A donor in a flat parabolic wire

The confinement has ω_x = 2. In effective atomic units and without spin, H = ½p² + 2x² − 1/r. Enclose E, the lowest level with even parity under x → −x and odd parity under y → −y, in the 2D continuum.

Bounds, including intermediate ones, are rounded outwards (lower ones down, upper ones up). Gaps and percentages come from the printed numbers.

Expanded, H = H₀ − 1/r with H₀ = ½p² + 2x². Its normal modes have Ω = 2 along x, and motion along y is free. So its spectrum in the sector starts at E₀ = 1.

Dropping the harmonic terms leaves the Coulomb level n = 3/2, so E ≥ −2/9. Giving 0.27p² to the attraction puts its level n = 3/2 at −(2/9)/0.54. Then H₀ − 0.27p² starts at 1·√0.46 ≥ 0.6782. Together, E ≥ 0.2666. From above, the trial function r e^(−λr) with n, abs(m) = 3/2, 1 has ⟨H⟩ = 0.5λ² − (2/3)λ + 2.5/λ², and λ = 1.7 gives E ≤ 1.1768.

To prove E ≥ ε, show that H − ε has no negative eigenvalue. For a share t of the kinetic energy, write H − ε = [t(p² + λ²)/2 − 1/r] + W. The bracket is diagonal in the Sturmians, which are Coulomb functions with the common exponent λ and ⟨1/r⟩ = 1. Its entries are tλn − 1, with n = radial nodes + |m| + ½, so only the first few are negative. If W ≥ 0, then W ≥ WP(PWP)⁻¹PW for any projector P (Aronszajn), and with P on a few Sturmians that leaves a finite matrix. For one function φ, with w = ⟨s, Wφ⟩ on each Sturmian s, the determinant changes sign, so that one negative eigenvalue is lifted, if ⟨φ, Wφ⟩ + Σw²/(tλn − 1) < 0. Sturmians left out of a table have w = 0.

Take t = 0.24, λ = 2 and ε = 0.35. Then H₀ − 0.12p² starts at 1·√0.76 ≥ 0.87177. That is at least ε + tλ²/2 = 0.83, so W ≥ 0. For the single Sturmian φ with n, abs(m) = 3/2, 1,
  Wφ = [2.28/r − 2.35 + 2x²]φ.
The table has each operator's element between s and φ at λ = 1. By scaling, w is their sum with the weights −2.35/2 = −1.175 and 2/2³ = 0.25, plus 2.28 for s = φ.
s (n, abs(m)) | overlap | x² | w | tλn − 1 | w²/(tλn − 1)
3/2, 1 | 3/2 | 15/8 | 0.9863 | −0.28 | −3.474
5/2, 1 | −√3/2 | −15√3/8 | 0.2057 | 0.2 | 0.2116
7/2, 1 | 0 | 15√6/16 | 0.5741 | 0.68 | 0.4847
7/2, 3 | 0 | 21√10/16 | 1.038 | 0.68 | 1.584
9/2, 1 | 0 | −3√10/16 | −0.1482 | 1.16 | 0.01893
9/2, 3 | 0 | −3√70/16 | −0.3922 | 1.16 | 0.1326
The last column and ⟨φ, Wφ⟩ = 0.9863 add up to −0.056 < 0. That lifts the bracket's only negative entry, so E ≥ 0.35.

Now P takes all Sturmians with n ≤ N. The upper bound is Rayleigh–Ritz's in the same shells, with its own λ, and both are checked in interval arithmetic.
N | functions | λ | t | lower | upper | gap/binding | seconds, given λ
3/2 | 1 | 2 | 0.24 | 0.36 | 1.18 | 2.1 | 0.008
5/2 | 2 | 1.6 | 0.31 | 0.43 | 1.07 | 1.7 | 0.009
7/2 | 4 | 2.3 | 0.16 | 0.47 | 0.77 | 0.78 | 0.009
11/2 | 9 | 2.3 | 0.15 | 0.525 | 0.665 | 0.36 | 0.01
15/2 | 16 | 3 | 0.084 | 0.575 | 0.637 | 0.16 | 0.01
21/2 | 30 | 2.5 | 0.11 | 0.598 | 0.6231 | 0.065 | 0.01
29/2 | 56 | 3 | 0.077 | 0.6110 | 0.6168 | 0.015 | 0.01
41/2 | 110 | 3 | 0.076 | 0.61471 | 0.61547 | 0.0020 | 0.02
57/2 | 210 | 4 | 0.045 | 0.615310 | 0.6153553 | 1.2e-4 | 0.06
81/2 | 420 | 4 | 0.045 | 0.61534989 | 0.615350658 | 2.0e-6 | 0.2
103/2 | 676 | 5 | 0.029 | 0.615350590 | 0.615350610 | 5.2e-8 | 0.7
The binding energy obeys 0.384649390 ≤ E₀ − E ≤ 0.384649410, and relative gaps use its lower end. The earlier lower bounds fall short of the best upper one by 218% (free atom), 91% (shared kinetic energy) and 69% (one-function projection).

Keeping only the lowest angular momenta, at N = 57/2 and the same λ, with t searched afresh:
max abs(m) | its weight in ψ at N = 103/2 (uncertified) | lower | upper
1 | 0.7775 | 0.31 | 1.04
3 | 0.1647 | 0.46 | 0.75
5 | 0.0412 | 0.534 | 0.662
7 | 0.0115 | 0.572 | 0.634
9 | 0.0034 | 0.593 | 0.6230

The best Ritz function's moments (uncertified), with the first trial's in brackets, are ⟨1/r⟩ ≈ 0.682 (1.13), ⟨x²⟩ ≈ 0.239 (0.433) and ⟨y²⟩ ≈ 4.65 (1.30).

Varying a factor on the confining frequencies:
factor | E₀ | binding at least | at most
0.3 | 0.3 | 0.32988 | 0.32989
0.7 | 0.7 | 0.36880 | 0.36881
1 | 1 | 0.38464 | 0.38465
1.4 | 1.4 | 0.39891 | 0.39893

The sector's lowest level of H + gx² is concave in g, and its slope is the mean ⟨x²⟩. So the chords between lower bounds at ±g and E ≤ 0.615350610 enclose that mean.
g | lower at g | lower at −g | mean ≥ | ≤
0.6 | 0.749872404 | 0.459856777 | 0.224 | 0.260
0.06 | 0.629597486 | 0.600899542 | 0.2374 | 0.2409
0.006 | 0.616784320 | 0.613914818 | 0.23895 | 0.23930